15 + 6 + 4 unequal charges on the sphere S³ with the logarithmic repulsion −ln r

25 classical particles lie on the unit sphere in ℝ⁴: 15 of kind A with charge q = 1, 6 of kind B with charge q = 3 and 4 of kind C with charge q = 10. A pair at chord distance r has the energy qq′ times −ln r. Enclose the lowest total energy E₀.

Bounds are rounded outwards (lower ones down, upper ones up). Unless stated otherwise, gaps come from the printed bounds.

With t = x·y = 1 − r²/2, two unit charges have f(t) = −½ ln(2 − 2t). The zonal polynomials of S³ are P₁ = t, P₂ = (4t² − 1)/3, P₃ = 2t³ − t, P₄ = (16t⁴ − 12t² + 1)/5, … By the addition theorem, Σ_ij z_i z_j P_k(t_ij) ≥ 0 for any weights z.

First take z = q. Then any h = Σ c_k P_k ≤ f with c₁, c₂, … ≥ 0 gives E₀ ≥ [5329c₀ − 469h(1)]/2, as Σq = 73 and Σq² = 469. That is the Delsarte–Yudin problem for M = 5329/469 ≈ 11.362 equal particles. If their low multipoles vanished, a particle's partners would have Σ t^j = M⟨t^j⟩ − 1, with the uniform average ⟨t^j⟩, that is −1, 1.8406, −1, 0.4203, … The best h of degree m touches f at the nodes t of their Gauss or Radau rule, with weights w, and proves 234.5 Σ w f. The table uses the unrounded t and w.
m | t (w) | f(t) | lower bound
1 | −0.097 (10.36) | −0.3926 | −954.2
2 | −1 (1.77), 0.090 (8.59) | −0.6931, −0.2995 | −891.4
3 | −0.669 (3.52), 0.197 (6.85) | −0.6027, −0.2366 | −876.8

A single h touches f at the same t for all pairs, whatever their charges. Instead give pairs of the kinds a and b their own h_ab = c_ab + Σ G_k[a, b] P_k ≤ f. If the matrices G_k are positive semidefinite, each multipole term T_k = ½ Σ_ij q_i q_j G_k[a_i, a_j] P_k(t_ij) is nonnegative, and E is a constant plus Σ_pairs qq′(f − h_ab) + Σ T_k. A certificate of degree 3, checked in interval arithmetic, is
h_AA = −0.27737 + 0.6227 P₁ + 0.2836 P₂ + 0.1566 P₃
h_AB = −0.27519 + 0.6102 P₁ + 0.2661 P₂ + 0.1217 P₃
h_AC = −0.2826 + 0.5613 P₁ + 0.1952 P₂ + 0.0544 P₃
h_BB = −0.27547 + 0.5981 P₁ + 0.2498 P₂ + 0.0956 P₃
h_BC = −0.28617 + 0.5501 P₁ + 0.1832 P₂ + 0.0426 P₃
h_CC = −0.30254 + 0.506 P₁ + 0.1344 P₂ + 0.0191 P₃
The G_k pass an exact positivity test, with determinants 1.4×10⁻⁹, 9.6×10⁻¹⁰, 1.6×10⁻⁸. The constant is qq′c_ab for each pair, less ½q² Σ_k G_k[a, a] for each particle:
E₀ ≥ 105 × (−0.27737) + 270 × (−0.27519) + 600 × (−0.2826) + 135 × (−0.27547) + 720 × (−0.28617) + 600 × (−0.30254) − 7.5 × 1.0629 − 27 × 0.9435 − 200 × 0.6595 = −863.08625.

Semidefinite programs give the best certificates. The middle columns are the dual optimum's nearest shell with at least 0.05 partners, as t (partners), and are uncertified.
degree | A around A | A around B | A around C | B around B | B around C | C around C | lower bound | seconds
1 | 0.062 (14) | 0.036 (15) | −0.071 (15) | 0.008 (5) | −0.102 (6) | −0.225 (3) | −949.8 | 0.1
2 | 0.339 (12.09) | 0.298 (13.56) | 0.122 (11.05) | 0.255 (3.86) | 0.071 (4.82) | −0.146 (3) | −884.4 | 0.2
3 | 0.606 (9.96) | 0.537 (5.64) | 0.192 (10.2) | 0.468 (3.03) | 0.136 (4.85) | −0.132 (2.51) | −863.03 | 0.2
4 | 0.671 (8.3) | 0.574 (4.13) | 0.231 (10.09) | 0.482 (3.84) | 0.155 (4.02) | −0.135 (2.75) | −859.66 | 0.3
6 | 0.768 (4.41) | 0.607 (6.73) | 0.298 (5.72) | 0.464 (1.92) | 0.176 (3.96) | −0.095 (3) | −856.658 | 0.5
10 | 0.756 (4.83) | 0.625 (5.91) | 0.316 (4.86) | 0.482 (1.52) | 0.181 (4.27) | −0.099 (2.98) | −856.500 | 0.8
18 | 0.756 (4.83) | 0.625 (5.91) | 0.316 (4.86) | 0.482 (1.52) | 0.18 (4.27) | −0.099 (2.98) | −856.500 | 1.3

The best of 800 numerical descents has its nearest pairs in these ranges (up to four in a row).
pairs | t (partners) | energy of all such pairs
A around A | 0.83 to 0.63 (5.2), 0.47 to 0.42 (1.2), 0.34 to 0.28 (1.6), 0.21 to 0.12 (1.6) | −8.7220
A around B | 0.68 to 0.57 (4.5), 0.49 (0.5), 0.34 to 0.28 (1.5), 0.2 to 0.06 (3.5) | −52.4595
A around C | 0.42 to 0.4 (1), 0.34 to 0.28 (3.75), 0.07 (0.75), −0.2 to −0.28 (2.25) | −242.7502
B around B | 0.52 (1), 0.44 (1), −0.29 to −0.37 (3) | −40.6397
B around C | 0.23 to 0.19 (3.75), −0.52 (0.75), −0.78 (0.75), −0.98 (0.75) | −270.7506
C around C | −0.1 to −0.12 (3) | −240.5052
So −856.500 ≤ E₀ ≤ −855.827. Relative to the correlation energy (the 248.3 saved over random positions), the gap is 8.4% with a single h of degree 3, and with matrices 38% at degree 1, 12% at 2, 2.9% at 3, 1.5% at 4, 0.33% at 6, 0.27% at 10 and 0.27% at 18.

From unrounded values, the last gap comes from f − h on AC pairs (15%), T₆ (13%), T₇ (10%), T₅ (10%) and other terms, each no larger (52% in all). In the degree-18 certificate, the top eigenvectors of G₁, G₂, …, times the charges, weight a C 8.77, 6.16, 2.63, −0.44, −1.79, −1.43, 0.34 times as much as an A, against the charge ratio 10.